Spin-polarized electrons in the n = 0 Landau level at ν = 1/2 with Rytova–Keldysh repulsion: bounds in the thermodynamic limit

Spin-polarized electrons are restricted to the n = 0 Landau level of the infinite plane, at filling ν = 1/2. In units of the magnetic length ℓ and e²/ℓ, the potential's Fourier transform is 2πf(q)/q with f = 1/(1 + q), the level's form factor is F(q) exp(−q²/4) with F = 1, and a uniform background cancels the q = 0 term. Bound e, the least energy per particle of a translation-invariant state.

Bounds are rounded outwards (lower ones down, upper ones up). Gaps come from the printed numbers.

A full level has the exchange energy −X, with X = ½∫ f F² exp(−q²/2) dq ≈ 0.38532 (rounded up), and uniform Hartree–Fock has e₀ = −νX ≈ −0.1927. Fourier components b_G of the local filling add Σ b_G² U(G)/(2ν), where U is the direct minus the exchange potential. These periodic states (the crystals are triangular), averaged over translations, bound e from above. Each shows its first shells with |b_G| > 0.002, with U at the unrounded G, and r collects the other shells and the rounding.
Stripes of wave number 1.5, G ≈ 1.50, 4.50, 7.50: e₀ + 1·[2·0.318²·(−0.471) + 2·0.106²·(−0.218) + 2·0.064²·(−0.132) + r] ≤ −0.294, with r ≈ −0.0005.
Electron crystal, G ≈ 1.90, 3.30, 5.04: e₀ + 1·[6·0.199²·(−0.449) + 6·0.043²·(−0.295) + 12·0.005²·(−0.196) + r] ≤ −0.3030, with r ≈ −0.0003.
Two-electron bubbles, G ≈ 1.35, 2.33, 2.69: e₀ + 1·[6·0.173²·(−0.461) + 6·0.045²·(−0.398) + 6·0.068²·(−0.355) + r] ≤ −0.298, with r ≈ −0.008.
Three-electron bubbles, G ≈ 1.10, 1.90, 2.20: e₀ + 1·[6·0.169²·(−0.403) + 6·0.053²·(−0.449) + 6·0.066²·(−0.415) + r] ≤ −0.288, with r ≈ −0.0086.

The pair projector on relative angular momentum m has the Fourier transform 4π L_m(q²) exp(−q²/2), with Laguerre's L_m. A positive-definite interaction costs at least its Hartree energy less its self-energy, which for that projector is ν − (−1)^m per particle. Pairs with even m don't occur, so their energies can be changed freely, and the others can be lowered. So add any pair energies w_m with w_m ≤ 0 for odd m and P(q) = f F² + 2q Σ w_m L_m(q²) ≥ 0 for q ≥ 0. Then e ≥ −X − (1/2) Σ_even w_m + (3/2) Σ_odd w_m.
With w₀, …, w₂ = −0.092, 0, 0.009, Σ w_m L_m(x) = −0.083 − 0.018 x + 0.009 x²/2!, at x = q². An exact root count shows P ≥ 0, with a local minimum of 0.0013 at q ≈ 1.99. So e ≥ −0.38532 + (−1/2)·(−0.083) + (3/2)·0 ≥ −0.3439.
With w₀, …, w₈ = −0.1065, 0, 0.0121, 0, 0.006, 0, −0.0023, −0.001, 0.0001, Σ w_m L_m(x) = −0.0916 − 0.0282 x − 0.0046 x²/2! + 0.0514 x³/3! − 0.0565 x⁴/4! + 0.0292 x⁵/5! − 0.0065 x⁶/6! + 0.0002 x⁷/7! + 0.0001 x⁸/8!, at x = q². An exact root count shows P ≥ 0, with local minima of 0.00058 at q ≈ 1.88, 0.0055 at q ≈ 2.42 and 23 at q ≈ 4.84. So e ≥ −0.38532 + (−1/2)·(−0.0906) + (3/2)·(−0.001) ≥ −0.3416.

The table gives the best such bound, with w_m to six places, as more m are used, so its rows are separate certificates that can beat the more coarsely rounded working above. It also describes the dual optimum (uncertified): the rings where P = 0, which carry all its structure factor, and its pairs per particle in each channel, which would be 1 without correlations.
m ≤ | e ≥ | gap | first rings, q | pairs, m = 1, 3, … | time
0 | −0.3854 | 75% | – | – | 0.1 s
2 | −0.3437 | 37% | 2.00 | 3×10⁻⁸ | 0.2 s
4 | −0.3437 | 37% | 2.00 | 2×10⁻⁶, 2.67 | 0.1 s
6 | −0.3437 | 37% | 2.00 | 2×10⁻⁶, 2.67, 1.07 | 0.1 s
8 | −0.3413 | 35% | 1.88, 2.44, 4.93 | 0.08, 2.32, 0.82, 0 | 0.3 s
12 | −0.3412 | 35% | 1.87, 2.41, 4.83 | 0.08, 2.31, 0.80, 0 | 0.3 s
20 | −0.3412 | 35% | 1.87, 2.41, 4.82 | 0.08, 2.31, 0.80, 0 | 0.4 s
32 | −0.3411 | 35% | 1.86, 2.36, 4.80 | 0.08, 2.32, 0.76, 0.02 | 0.6 s
So −0.3411 ≤ e ≤ −0.3030, with the lower bound from the row m ≤ 32, whose own certificate isn't printed. Gaps are shares of e₀ − (−0.3030) = 0.1103, and include the trial state's error.

Other fillings, with m ≤ 20:
ν | e ≥ | e ≤ | best state tried
1/6 | −0.2448 | −0.2349 | electron crystal
1/4 | −0.2813 | −0.2635 | electron crystal
1/3 | −0.3073 | −0.2810 | electron crystal
2/5 | −0.3230 | −0.2909 | electron crystal